A quantum Hall bilayer at total filling 1/2 of the lowest Landau level, with bare Coulomb repulsion

Spin-polarized electrons, half in each of two infinite planes, are confined to the lowest Landau level, at total filling ν = 1/2, with no tunnelling. Lengths are in magnetic lengths ℓ, and energies in e²/ℓ. The pair potential is v(r) = 1/r, with transform v̂(k) = 2π/k. Between the layers it is v_o = v(√(r² + d²)), for separations d = 0.3, 0.6 and 2. We bound ε, the least interaction energy per particle less the uniform mean field, in this projected model.

Bounds are rounded outwards: lower ones and their terms down, and upper ones (the trial states' energies) up. Gaps and percentages come from the printed numbers.

A particle has on average aₘ ≥ 0 partners of relative angular momentum m in its own layer, and bₘ ≥ 0 in the other. The guiding centres Rⱼ have three nonnegative structure factors s = ⟨|Σⱼσⱼ exp(ik·Rⱼ)|²⟩/N, averaged over angles. In s₊, σ = 1 and the mean density's peak is removed; in s₋, σ = ±1 by layer; and in sₓ, σ flips the layer. With [f] = ∫s f exp(−x/2) dx, x = k² and Laguerre's Lₘ(x),

aₘ = 1/2 − 2(−1)ᵐ + ([Lₘ]₊ + [Lₘ]₋)/2, bₘ = 1/2 + ([Lₘ]₊ − [Lₘ]₋)/2, [Lₘ]ₓ = (−1)ᵐ(2 − bₘ).

The last relation holds because swapping a pair's labels is, by the statistics, swapping its positions. Likewise aₘ = 0 for even m. With U_± = (v̂ ± v̂_o)/(8π), ε = ε₀ + ([U₊]₊ + [U₋]₋)/2, where ε₀ = −½∫(U₊ + U₋) exp(−x/2) dx = −0.62666, rounded down. Since s ≥ 0, any W ≤ U has [W] ≤ [U], and any Y ≥ 0 has [Y] ≥ 0. A certificate is a W whose moment the constraints bound from below. Interval arithmetic proves each inequality for all x > 0.

d = 0.3.
W₊ = 0.282L₀ + 0.0295L₁ = 0.3115 − 0.0295x ≤ U₊
W₋ = 0.064L₀ + 0.0035L₁ = 0.0675 − 0.0035x ≤ U₋

x | 0.5 | 1 | 2 | 4 | 7 | 10 | 15
U₊ | 0.6395 | 0.4352 | 0.2924 | 0.1936 | 0.1372 | 0.1097 | 0.0847
W₊ | 0.2968 | 0.2820 | 0.2525 | 0.1935 | 0.1050 | 0.0165 | −0.1310
U₋ | 0.0676 | 0.0648 | 0.0611 | 0.0564 | 0.0518 | 0.0484 | 0.0444
W₋ | 0.0658 | 0.0640 | 0.0605 | 0.0535 | 0.0430 | 0.0325 | 0.0150

So [W₊]₊ + [W₋]₋ = 0.626 − 0.623ν + 0.218b₀ + 0.033a₁ + 0.026b₁, and ε ≥ −0.6267 + 0.1572 = −0.4695.

d = 0.6.
W₊ = 0.24L₀ + 0.03L₁ = 0.27 − 0.03x ≤ U₊
W₋ = 0.11L₀ + 0.01L₁ = 0.12 − 0.01x ≤ U₋

x | 0.5 | 1 | 2 | 4 | 7 | 10 | 15
U₊ | 0.5849 | 0.3872 | 0.2524 | 0.1626 | 0.1138 | 0.0909 | 0.0709
W₊ | 0.2550 | 0.2400 | 0.2100 | 0.1500 | 0.0600 | −0.0300 | −0.1800
U₋ | 0.1222 | 0.1128 | 0.1011 | 0.0874 | 0.0752 | 0.0672 | 0.0582
W₋ | 0.1150 | 0.1100 | 0.1000 | 0.0800 | 0.0500 | 0.0200 | −0.0300

So [W₊]₊ + [W₋]₋ = 0.62 − 0.54ν + 0.13b₀ + 0.04a₁ + 0.02b₁, and ε ≥ −0.6267 + 0.1750 = −0.4517.

d = 2.
W₊ = 0.201L₀ + 0.0265L₁ = 0.2275 − 0.0265x ≤ U₊
W₋ = 0.191L₀ + 0.0265L₁ = 0.2175 − 0.0265x ≤ U₋
Y = 0.001L₀ ≥ 0

x | 0.5 | 1 | 2.5 | 3.1 | 4 | 7 | 10 | 15
U₊ | 0.4395 | 0.2838 | 0.1648 | 0.1462 | 0.1273 | 0.0950 | 0.0792 | 0.0646
W₊ | 0.2143 | 0.2010 | 0.1613 | 0.1454 | 0.1215 | 0.0420 | −0.0375 | −0.1700
U₋ | 0.2676 | 0.2162 | 0.1514 | 0.1378 | 0.1227 | 0.0940 | 0.0789 | 0.0645
W₋ | 0.2043 | 0.1910 | 0.1513 | 0.1354 | 0.1115 | 0.0320 | −0.0475 | −0.1800
Y | 0.0010 | 0.0010 | 0.0010 | 0.0010 | 0.0010 | 0.0010 | 0.0010 | 0.0010

So [W₊]₊ + [W₋]₋ − [Y]ₓ = 0.676 − 0.455ν + 0.011b₀ + 0.053a₁, and ε ≥ −0.62666 + 0.22425 = −0.40241.

Upper bounds come from Hartree–Fock states. In a coherent one every electron is in the layers' even superposition, and in a staggered one each layer has its own shifted copy of the pattern.

State | d = 0.3 | d = 0.6 | d = 2
coherent uniform occupation | −0.281 | −0.259 | −0.2093
coherent stripes | −0.400 (period 4.1) | −0.375 (period 4.1) | −0.3087 (period 4.2)
coherent triangular Wigner crystal | −0.410 | −0.384 | −0.3167
coherent triangular crystal of 2-particle bubbles | −0.403 | −0.378 | −0.3124
staggered stripes | −0.398 (period 8.2) | −0.371 (period 7.7) | −0.3215 (period 5.2)
staggered triangular Wigner crystal | −0.380 | −0.371 | −0.3542
staggered square Wigner crystal | −0.398 | −0.383 | −0.3547

Optimized lower bounds follow, first from the pair constraints up to a given m, and last with one group of them left out.

Constraints | d = 0.3 | d = 0.6 | d = 2 | Time
s ≥ 0 alone | −0.627 | −0.627 | −0.6267 | –
m ≤ 1 | −0.469 | −0.445 | −0.4009 | 0.09 s
m ≤ 3 | −0.468 | −0.442 | −0.3852 | 0.1 s
m ≤ 5 | −0.468 | −0.442 | −0.3843 | 0.1 s
m ≤ 7 | −0.468 | −0.441 | −0.3841 | 0.2 s
m ≤ 11 | −0.468 | −0.441 | −0.3840 | 0.3 s
m ≤ 15 | −0.468 | −0.441 | −0.3840 | 0.4 s
m ≤ 19 | −0.468 | −0.440 | −0.3840 | 0.5 s
m ≤ 19 without the statistics' zeros | −0.468 | −0.441 | −0.3841 | –
m ≤ 18 without aₘ ≥ 0 | −0.480 | −0.460 | −0.4346 | –
m ≤ 19 without bₘ ≥ 0 | −0.537 | −0.480 | −0.3882 | –
m ≤ 19 without sₓ ≥ 0 | −0.468 | −0.441 | −0.3840 | –

With gaps relative to the best trial energy:
At d = 0.3, −0.468 ≤ ε ≤ −0.410 (14%).
At d = 0.6, −0.440 ≤ ε ≤ −0.384 (15%).
At d = 2, −0.3840 ≤ ε ≤ −0.3547 (8.3%).

The first amplitudes at the relaxations' optima are uncertified, and 0 means under 0.0005.

m | 0 | 1 | 2 | 3 | 4 | 5 | 6 | 7
pseudopotential Vₘ in a layer | 0.886 | 0.443 | 0.332 | 0.277 | 0.242 | 0.218 | 0.200 | 0.186
d = 0.3, Vₘ across | 0.754 | 0.435 | 0.330 | 0.276 | 0.242 | 0.218 | 0.200 | 0.185
d = 0.3, aₘ | 0 | 0 | 0 | 1.49 | 0 | 0 | 0 | 0
d = 0.3, bₘ | 0 | 0 | 0.22 | 3.10 | 1.14 | 0 | 0 | 0
d = 0.6, Vₘ across | 0.651 | 0.417 | 0.323 | 0.272 | 0.239 | 0.216 | 0.198 | 0.184
d = 0.6, aₘ | 0 | 0 | 0 | 1.09 | 0 | 0.54 | 0 | 0
d = 0.6, bₘ | 0 | 0 | 0.27 | 3.55 | 0.59 | 0 | 0 | 0
d = 2, Vₘ across | 0.379 | 0.311 | 0.267 | 0.237 | 0.215 | 0.198 | 0.184 | 0.173
d = 2, aₘ | 0 | 0 | 0 | 0 | 0 | 1.54 | 0 | 3.32
d = 2, bₘ | 0 | 0 | 1.25 | 2.76 | 0 | 0 | 0 | 0